Keeping one direction of a positive remainder for a three-term power-law potential in three dimensions

(a) A particle in three dimensions has H = −∇² + V with V = r⁴ + 4r² + 6/r² (ħ²/2m = 1). E₀ is its lowest energy. Compare V with a solvable potential, then improve that bound by the Cauchy–Schwarz inequality.
(b) A particle in three dimensions has H = −∇² + V with V = r⁴ + 4r² + 14/r² (ħ²/2m = 1). E₀ is its lowest energy with angular momentum ℓ = 2. The rest is as in (a).
(c) A particle in three dimensions has H = −∇² + V with V = r⁴ + 4r² + 18/r² (ħ²/2m = 1). E₀ is its lowest energy with angular momentum ℓ = 3. The rest is as in (a).

Bounds are rounded outwards (lower ones down, upper ones up). Percentages come from the rounded numbers as printed.

(a) The ground state has no node, so work among radial states. Here ∇²ψ = ψ″ + 2ψ′/r, with weight r².

With the isotonic potential V₀ = 9r² + 6/r², H₀ has levels eₙ = 3(4n + 7). It has φ = r² e^(−3r²/2) at energy e₀ = 21 and a gap Δ = 12 above it. The remainder P = V − V₀ + 25/4 is nonnegative,
  V − V₀ + 25/4 = r⁴ − 5r² + 25/4 = (r² − 5/2)² ≥ 0
and dropping it gives E₀ ≥ 21 − 25/4 = 59/4.

Keep instead P ≥ |Pφ⟩⟨Pφ|/⟨P⟩ and H₀ ≥ e₀ + Δ(1 − |φ⟩⟨φ|). Their sum exceeds e₀ by at least the lower eigenvalue δ of a 2 × 2 matrix on the span of φ and Pφ, with trace Δ + ⟨P²⟩/⟨P⟩ and determinant Δ⟨P⟩. Averaging over the normalized φ², ⟨rⁿ⁺²⟩/⟨rⁿ⟩ = (n + 7)/6, so ⟨r²⟩ = 7/6, ⟨r⁴⟩ = 7/4, ⟨r⁶⟩ = 77/24 and ⟨r⁸⟩ = 1001/144. Then
  ⟨P⟩ = ⟨r⁴ − 5r² + 25/4⟩ = 7/4 − 35/6 + 25/4 = 13/6
  ⟨P²⟩ = ⟨r⁸ − 10r⁶ + 75r⁴/2 − 125r²/2 + 625/16⟩ = 1001/144 − 385/12 + 525/8 − 875/12 + 625/16 = 239/36
  trace = 12 + (239/36)/(13/6) = 1175/78 and determinant = 26
so E₀ ≥ 59/4 + δ = 59/4 + 1175/156 − √((1175/156)² − 26) > 16.738. From above, φ itself gives E₀ ≤ 59/4 + 13/6 = 203/12 < 16.917.

Take ψ = (1 + r²)φ with φ = r² e^(−7r²/4), so that ψ′/φ = −7r³/2 + r/2 + 2/r. Averaging over the normalized φ², ⟨rⁿ⁺²⟩/⟨rⁿ⟩ = (n + 7)/7, so ⟨1/r²⟩ = 7/5, ⟨r²⟩ = 1, ⟨r⁴⟩ = 9/7, ⟨r⁶⟩ = 99/49 and ⟨r⁸⟩ = 1287/343. Then
  norm = ⟨r⁴ + 2r² + 1⟩ = 9/7 + 2 + 1 = 30/7
  kinetic = ⟨49r⁶/4 − 7r⁴/2 − 55r²/4 + 2 + 4/r²⟩ = 99/4 − 9/2 − 55/4 + 2 + 28/5 = 141/10
  potential = ⟨r⁸ + 6r⁶ + 9r⁴ + 10r² + 12 + 6/r²⟩ = 1287/343 + 594/49 + 81/7 + 10 + 12 + 42/5 = 99206/1715
and E₀ ≤ (141/10 + 99206/1715)/(30/7) = 9871/588 < 16.788.

So 16.738 ≤ E₀ ≤ 16.788, a gap of 0.87% of the zero-point energy (5.77). Numerically (uncertified) E₀ ≈ 16.7722. On the same scale the lower bounds 14.750 and 16.738 miss it by 35% and 0.59%, and the upper bounds 16.917 and 16.788 by 2.5% and 0.27%. The projection recovers 98% of what dropping P lost.

(b) Writing ψ = r²Yf(r), with Y a spherical harmonic, makes f a radial function in 7 dimensions, with ∇²f = f″ + 6f′/r and weight r⁶.

With the isotonic potential V₀ = 9r² + 14/r², H₀ has levels eₙ = 3(4n + 11). It has φ = r² e^(−3r²/2) at energy e₀ = 33 and a gap Δ = 12 above it. The remainder P = V − V₀ + 25/4 is nonnegative,
  V − V₀ + 25/4 = r⁴ − 5r² + 25/4 = (r² − 5/2)² ≥ 0
and dropping it gives E₀ ≥ 33 − 25/4 = 107/4.

Averaging over the normalized φ², ⟨rⁿ⁺²⟩/⟨rⁿ⟩ = (n + 11)/6, so ⟨r²⟩ = 11/6, ⟨r⁴⟩ = 143/36, ⟨r⁶⟩ = 715/72 and ⟨r⁸⟩ = 12155/432. Then
  ⟨P⟩ = ⟨r⁴ − 5r² + 25/4⟩ = 143/36 − 55/6 + 25/4 = 19/18
  ⟨P²⟩ = ⟨r⁸ − 10r⁶ + 75r⁴/2 − 125r²/2 + 625/16⟩ = 12155/432 − 3575/36 + 3575/24 − 1375/12 + 625/16 = 245/108
  trace = 12 + (245/108)/(19/18) = 1613/114 and determinant = 38/3
so E₀ ≥ 107/4 + δ = 107/4 + 1613/228 − √((1613/228)² − 38/3) > 27.710. From above, φ itself gives E₀ ≤ 107/4 + 19/18 = 1001/36 < 27.806.

Take f = (1 + 2r²/3)φ with φ = r² e^(−7r²/4), so that f′/φ = −7r³/3 − 5r/6 + 2/r. Averaging over the normalized φ², ⟨rⁿ⁺²⟩/⟨rⁿ⟩ = (n + 11)/7, so ⟨1/r²⟩ = 7/9, ⟨r²⟩ = 11/7, ⟨r⁴⟩ = 143/49, ⟨r⁶⟩ = 2145/343 and ⟨r⁸⟩ = 36465/2401. Then
  norm = ⟨4r⁴/9 + 4r²/3 + 1⟩ = 572/441 + 44/21 + 1 = 1937/441
  kinetic = ⟨49r⁶/9 + 35r⁴/9 − 311r²/36 − 10/3 + 4/r²⟩ = 715/21 + 715/63 − 3421/252 − 10/3 + 28/9 = 7963/252
  potential = ⟨4r⁸/9 + 28r⁶/9 + 19r⁴/3 + 92r²/9 + 56/3 + 14/r²⟩ = 48620/7203 + 2860/147 + 2717/147 + 1012/63 + 56/3 + 98/9 = 216829/2401
and E₀ ≤ (7963/252 + 216829/2401)/(1937/441) < 27.755.

So 27.710 ≤ E₀ ≤ 27.755, a gap of 0.44% of the height above the bottom of the well (10.2). Numerically (uncertified) E₀ ≈ 27.7500. On the same scale the lower bounds 26.750 and 27.710 miss it by 9.8% and 0.39%, and the upper bounds 27.806 and 27.755 by 0.55% and 0.049%. The projection recovers 96% of what dropping P lost.

(c) Writing ψ = r³Yf(r), with Y a spherical harmonic, makes f a radial function in 9 dimensions, with ∇²f = f″ + 8f′/r and weight r⁸.

With the isotonic potential V₀ = 9r² + 18/r², H₀ has levels eₙ = 3(4n + 13). It has φ = r² e^(−3r²/2) at energy e₀ = 39 and a gap Δ = 12 above it. The remainder P = V − V₀ + 25/4 is nonnegative,
  V − V₀ + 25/4 = r⁴ − 5r² + 25/4 = (r² − 5/2)² ≥ 0
and dropping it gives E₀ ≥ 39 − 25/4 = 131/4.

Averaging over the normalized φ², ⟨rⁿ⁺²⟩/⟨rⁿ⟩ = (n + 13)/6, so ⟨r²⟩ = 13/6, ⟨r⁴⟩ = 65/12, ⟨r⁶⟩ = 1105/72 and ⟨r⁸⟩ = 20995/432. Then
  ⟨P⟩ = ⟨r⁴ − 5r² + 25/4⟩ = 65/12 − 65/6 + 25/4 = 5/6
  ⟨P²⟩ = ⟨r⁸ − 10r⁶ + 75r⁴/2 − 125r²/2 + 625/16⟩ = 20995/432 − 5525/36 + 1625/8 − 1625/12 + 625/16 = 205/108
  trace = 12 + (205/108)/(5/6) = 257/18 and determinant = 10
so E₀ ≥ 131/4 + δ = 131/4 + 257/36 − √((257/36)² − 10) > 33.488. From above, φ itself gives E₀ ≤ 131/4 + 5/6 = 403/12 < 33.584.

Take f = (1 + 7r²/12)φ with φ = r² e^(−7r²/4), so that f′/φ = −49r³/24 − 7r/6 + 2/r. Averaging over the normalized φ², ⟨rⁿ⁺²⟩/⟨rⁿ⟩ = (n + 13)/7, so ⟨1/r²⟩ = 7/11, ⟨r²⟩ = 13/7, ⟨r⁴⟩ = 195/49, ⟨r⁶⟩ = 3315/343 and ⟨r⁸⟩ = 62985/2401. Then
  norm = ⟨49r⁴/144 + 7r²/6 + 1⟩ = 65/48 + 13/6 + 1 = 217/48
  kinetic = ⟨2401r⁶/576 + 343r⁴/72 − 245r²/36 − 14/3 + 4/r²⟩ = 7735/192 + 455/24 − 455/36 − 14/3 + 28/11 = 281855/6336
  potential = ⟨49r⁸/144 + 91r⁶/36 + 17r⁴/3 + 81r²/8 + 21 + 18/r²⟩ = 20995/2352 + 14365/588 + 1105/49 + 1053/56 + 21 + 126/11 = 396085/3696
and E₀ ≤ (281855/6336 + 396085/3696)/(217/48) < 33.545.

So 33.488 ≤ E₀ ≤ 33.545, a gap of 0.43% of the height above the bottom of the well (13.3). Numerically (uncertified) E₀ ≈ 33.5403. On the same scale the lower bounds 32.750 and 33.488 miss it by 5.9% and 0.39%, and the upper bounds 33.584 and 33.545 by 0.33% and 0.035%. The projection recovers 93% of what dropping P lost.